Power iteration with two-sided bounds for the Bose–Hubbard model on a square pyramid

The bonds ⟨ij⟩ are 1–2, 1–4, 1–5, 2–3, 2–5, 3–4, 3–5, 4–5. N bosons have H = −Σ t(bᵢ†bⱼ + bⱼ†bᵢ) + Σ U nᵢ(nᵢ − 1)/2. Enclose the lowest eigenvalue E₀ for
  (a) N = 2; t = 2; U = 1
  (b) N = 2; t = 1; U = 4 on site 5 and −2 elsewhere
  (c) N = 2; t = 3; U = 4
  (d) N = 2; t = 1; U = 1

Bounds are rounded outwards (lower ones down, upper ones up). Percentages come from the rounded numbers as printed.

(a) Use the symmetric wavefunction ψ of the N positions, labelled by the sites' occupations. A hop from a site with n bosons then carries a factor n. No off-diagonal element is positive, so by Perron–Frobenius some ground state is nonnegative and has every symmetry. Up to the site permutations (1 2 3 4) and (1 3), the amplitudes (with their weights) are ψ₁ on 20000 (4), ψ₂ on 11000 (8), ψ₃ on 10100 (4), ψ₄ on 10001 (8), ψ₅ on 00002 (1). The weight w counts the configurations that share an amplitude, times N!/Π nᵢ!. H is symmetric for the squared norm Σ wψ², and ⟨H⟩ = Σ wψ(Hψ)/Σ wψ². On the amplitudes, H acts as
  (Hψ)₁ = ψ₁ − 8ψ₂ − 4ψ₄
  (Hψ)₂ = −4ψ₁ − 4ψ₃ − 4ψ₄
  (Hψ)₃ = −8ψ₂ − 4ψ₄
  (Hψ)₄ = −2ψ₁ − 4ψ₂ − 2ψ₃ − 4ψ₄ − 2ψ₅
  (Hψ)₅ = −16ψ₄ + ψ₅

For any positive ψ, E₀ lies between the least and the greatest ratio Hψ/ψ (Collatz–Wielandt), taken entry by entry. A well-chosen constant minus H amplifies the ground state. Apply 1 − H repeatedly, removing common factors. Each row gives valid bounds, rounded outwards, with the first entry that sets each, and the best are kept:
ψ | Hψ | least ratio | greatest ratio
(1, 1, 1, 1, 1) | (−11, −12, −12, −14, −15) | −15.0000 (ψ₅) | −11.0000 (ψ₁)
(12, 13, 13, 15, 16) | (−152, −160, −164, −194, −224) | −14.0000 (ψ₅) | −12.3076 (ψ₂)
(164, 173, 177, 209, 240) | (−2056, −2200, −2220, −2690, −3104) | −12.9334 (ψ₅) | −12.5365 (ψ₁)
The last ψ has ⟨H⟩ = −11207936/879380 ≤ −12.7452.

Hence −12.9334 ≤ E₀ ≤ −12.7452, a gap of 1.5% of the trial energy's depth below the best unsymmetrized configuration (at 0). Numerically (uncertified) E₀ ≈ −12.7471, so the lower bound has 99% of the slack.

(b) Now
  (Hψ)₁ = −2ψ₁ − 4ψ₂ − 2ψ₄
  (Hψ)₂ = −2ψ₁ − 2ψ₃ − 2ψ₄
  (Hψ)₃ = −4ψ₂ − 2ψ₄
  (Hψ)₄ = −ψ₁ − 2ψ₂ − ψ₃ − 2ψ₄ − ψ₅
  (Hψ)₅ = −8ψ₄ + 4ψ₅

Apply 3 − H repeatedly:
ψ | Hψ | least ratio | greatest ratio
(1, 1, 1, 1, 1) | (−8, −6, −6, −7, −4) | −8.0000 (ψ₁) | −4.0000 (ψ₅)
(11, 9, 9, 10, 7) | (−78, −60, −56, −65, −52) | −7.4286 (ψ₅) | −6.2222 (ψ₃)
(111, 87, 83, 95, 73) | (−760, −578, −538, −631, −468) | −6.8469 (ψ₁) | −6.4109 (ψ₅)
The last ψ has ⟨H⟩ = (−337440 − 402288 − 178616 − 479560 − 34164)/(49284 + 60552 + 27556 + 72200 + 5329) ≤ −6.6632.

Hence −6.8469 ≤ E₀ ≤ −6.6632, a gap of 3.9% of the trial energy's depth below the best unsymmetrized configuration (at −2). Numerically E₀ ≈ −6.6657, so the lower bound has 99% of the slack.

(c) Now
  (Hψ)₁ = 4ψ₁ − 12ψ₂ − 6ψ₄
  (Hψ)₂ = −6ψ₁ − 6ψ₃ − 6ψ₄
  (Hψ)₃ = −12ψ₂ − 6ψ₄
  (Hψ)₄ = −3ψ₁ − 6ψ₂ − 3ψ₃ − 6ψ₄ − 3ψ₅
  (Hψ)₅ = −24ψ₄ + 4ψ₅

Apply 4 − H repeatedly:
ψ | Hψ | least ratio | greatest ratio
(1, 1, 1, 1, 1) | (−14, −18, −18, −21, −20) | −21.0000 (ψ₄) | −14.0000 (ψ₁)
(18, 22, 22, 25, 24) | (−342, −390, −414, −474, −504) | −21.0000 (ψ₅) | −17.7272 (ψ₂)
(207, 239, 251, 287, 300) | (−3762, −4470, −4590, −5430, −5688) | −18.9600 (ψ₅) | −18.1739 (ψ₁)
The last ψ has ⟨H⟩ = −30443616/1629320 ≤ −18.6848.

Hence −18.96 ≤ E₀ ≤ −18.6848, a gap of 1.5% of the trial energy's depth below the best unsymmetrized configuration (at 0). Numerically E₀ ≈ −18.6890, so the lower bound has 98% of the slack.

(d) Now
  (Hψ)₁ = ψ₁ − 4ψ₂ − 2ψ₄
  (Hψ)₂ = −2ψ₁ − 2ψ₃ − 2ψ₄
  (Hψ)₃ = −4ψ₂ − 2ψ₄
  (Hψ)₄ = −ψ₁ − 2ψ₂ − ψ₃ − 2ψ₄ − ψ₅
  (Hψ)₅ = −8ψ₄ + ψ₅

Apply 1 − H repeatedly:
ψ | Hψ | least ratio | greatest ratio
(1, 1, 1, 1, 1) | (−5, −6, −6, −7, −7) | −7.0000 (ψ₄) | −5.0000 (ψ₁)
(6, 7, 7, 8, 8) | (−38, −42, −44, −51, −56) | −7.0000 (ψ₅) | −6.0000 (ψ₂)
(44, 49, 51, 59, 64) | (−270, −308, −314, −375, −408) | −6.3750 (ψ₅) | −6.1363 (ψ₁)
(314, 357, 365, 434, 472) | (−1982, −2226, −2296, −2733, −3000) | −6.3560 (ψ₅) | −6.2352 (ψ₂)
The last ψ has ⟨H⟩ = −23103984/3676508 ≤ −6.2842.

Hence −6.3560 ≤ E₀ ≤ −6.2842, a gap of 1.1% of the trial energy's depth below the best unsymmetrized configuration (at 0). Numerically E₀ ≈ −6.2844, so the lower bound has over 99% of the slack.